Pairing of 9 active electrons in shells of a circular disc: quasi-spin bounds

Above four frozen levels, the model keeps five levels at ε = 0, 0.8, 1.7, 3, 3.4 (in model units), with room for 2, 2, 2, 2, 1 time-reversed pairs. Of the 9 electrons, one in level 3 stays unpaired (seniority 1), and its fixed energy 1.7 is left out. With p_j pairs in level j, and S₊ = Σ S_j₊ creating a pair in any state,
H = 1.6 p₂ + 3.4 p₃ + 6 p₄ + 6.8 p₅ − G S₊S₋, G = 2.
Bound the lowest energy E in this sector.

Bounds are rounded outwards (lower ones down, upper ones up), and the terms that go into them to the safe side. Gaps come from the printed numbers, unless stated otherwise.

Blocking leaves Ω = 2, 2, 1, 2, 1 places for 4 pairs. The levels are quasi-spins 1, 1, 1/2, 1, 1/2, with S_j₊S_j₋ = p_j(Ω_j − p_j + 1). The Fermi sea p = (2, 2, 0, 0, 0) gives E ≤ 3.2 − 2·(2·1 + 2·1) = −4.8. The total quasi-spin is ≤ 4, so its Casimir gives S₊S₋ ≤ 4·5 = 20 and E ≥ 3.2 − 2·20 = −36.8. The state φ that attains 20 fills each level to 1/2, and has energy (1/2)·25.4 − 40 ≤ −27.30.

Cauchy–Schwarz. With weights w = 0.25, 0.25, 0.14, 0.24, 0.12 of sum 1, S₊S₋ ≤ Σ S_j₊S_j₋/w_j, so H ≥ Σ f_j(p_j) with convex f_j:
f₁ = −(2/0.25) p(3 − p), increments −16.00, 0
f₂ = 1.6 p − (2/0.25) p(3 − p), increments −14.40, 1.60
f₃ = 3.4 p − (2/0.14) p(2 − p), increments −10.89
f₄ = 6 p − (2/0.24) p(3 − p), increments −10.67, 6.00
f₅ = 6.8 p − (2/0.12) p(2 − p), increments −9.87
The 4 smallest increments end at −10.67 (next: −9.87) and give p = (1, 1, 1, 1, 0), so E ≥ −16 − 14.4 − 10.886 − 10.667 + 0 ≥ −51.96.

Schur complement. The state φ draws 4 of 8 places without replacement, so its energy variance is (4·4/7)·[134.92/8 − (25.4/8)²] ≤ 15.508. Orthogonal to φ the quasi-spin is ≤ 3, so S₊S₋ ≤ 3·4 and H ≥ 3.2 − 2·12 = −20.8. The lower root of (−27.3 − E)(−20.8 − E) = 15.508 gives E ≥ −29.16.

Barta. No off-diagonal element of H is positive, so E is at least the least local energy Hψ/ψ of any ψ > 0. With the amplitude Π x_j^p_j on each placement of the 4 pairs, Hψ/ψ = Σ 2ε_j p_j − G[4 + (Σ p_j/x_j)(Σ (Ω_j − p_j) x_j)]. For x = 1, 0.919, 0.809, 0.689, 0.684, the five lowest of the 26 fillings p and the highest are
(1, 0, 1, 2, 0): 15.4 − 2·(4 + 5.139·3.522) ≥ −28.80
(0, 0, 1, 2, 1): 22.2 − 2·(4 + 5.601·3.838) ≥ −28.80
(2, 1, 1, 0, 0): 5 − 2·(4 + 4.325·2.981) ≥ −28.79
(2, 2, 0, 0, 0): 3.2 − 2·(4 + 4.177·2.871) ≥ −28.79
(2, 0, 1, 1, 0): 9.4 − 2·(4 + 4.688·3.211) ≥ −28.71
(0, 2, 1, 0, 1): 13.4 − 2·(4 + 4.875·3.378) ≥ −27.54
So E ≥ −28.80.

Two-level pieces. Write H as a sum of four pieces, each with one step of the spectrum and a share of G, so that E is at least the sum of their minima. With q pairs above level k, a piece is tridiagonal in q, for two quasi-spins that Perron–Frobenius makes maximal.
k | piece | quasi-spins | q | lowest ≥
1 | 1.6 q − 0.44 S₊S₋ | 1, 3 | 2 to 4 | −4.305
2 | 1.8 q − 0.6 S₊S₋ | 2, 2 | 0 to 4 | −8.787
3 | 2.6 q − 0.8 S₊S₋ | 5/2, 3/2 | 0 to 3 | −12.665
4 | 0.8 q − 0.16 S₊S₋ | 7/2, 1/2 | 0 to 1 | −2.915
Piece 1 has diagonal (−2.08, −1.36, 1.12) and off-diagonal −0.44·(√24, √24). Shifted by 4.305, its pivots are 2.23, 0.857, 0.0016 > 0.
Piece 3 has diagonal (−6.4, −7, −4.4, 1.4) and off-diagonal −0.8·(√24, 6, √24). Shifted by 12.665, its pivots are 6.27, 3.21, 1.09, 0.035 > 0.
Piece 4 has diagonal (−2.56, −1.76) and off-diagonal −0.16·(4). Shifted by 2.915, its pivots are 0.355, 0.0012 > 0.
Summing all four, E ≥ −28.672.

The projected BCS state (S₁₊ + 0.91 S₂₊ + 0.81 S₃₊ + 0.69 S₄₊ + 0.65 S₅₊)⁴|blocked⟩/4! has a squared norm of about 16.4, the t⁴ coefficient of (1 + t)² (1 + 0.8281 t)² (1 + 0.6561 t) (1 + 0.4761 t)² (1 + 0.4225 t). It has ⟨p⟩ ≈ 1.22, 1.12, 0.492, 0.802, 0.369 and, from unrounded values, Σ 2ε_j⟨p_j⟩ ≤ 10.77905 and ⟨S₊S₋⟩ ≥ 19.521934, so E ≤ 10.77905 − 2·19.521934 ≤ −28.2648. Barta's least and greatest local energies Hψ/ψ for a converged ψ > 0 (26 components, 20 ms) give −28.2662 ≤ E ≤ −28.2661, with ⟨p⟩ ≈ 1.22, 1.11, 0.491, 0.798, 0.373. That upper bound is a gain of 23.4661 on the sea, of which this projected state misses 0.0055%.

The column G = 2 gives the gap from each lower bound above to −28.2661, as a share of that gain. The other two use their own gains, and retuned, unrounded bounds.
method | G = 0.5 | G = 2 | G = 8 | time
Casimir | 275% | 36% | 7.8% | <1 ms
Cauchy–Schwarz | 186% | 101% | 81% | 30 ms
Schur | 183% | 3.8% | 0.034% | <1 ms
Barta | 41% | 2.3% | 0.12% | 30 ms
two-level pieces | 41% | 1.7% | 0.088% | 60 ms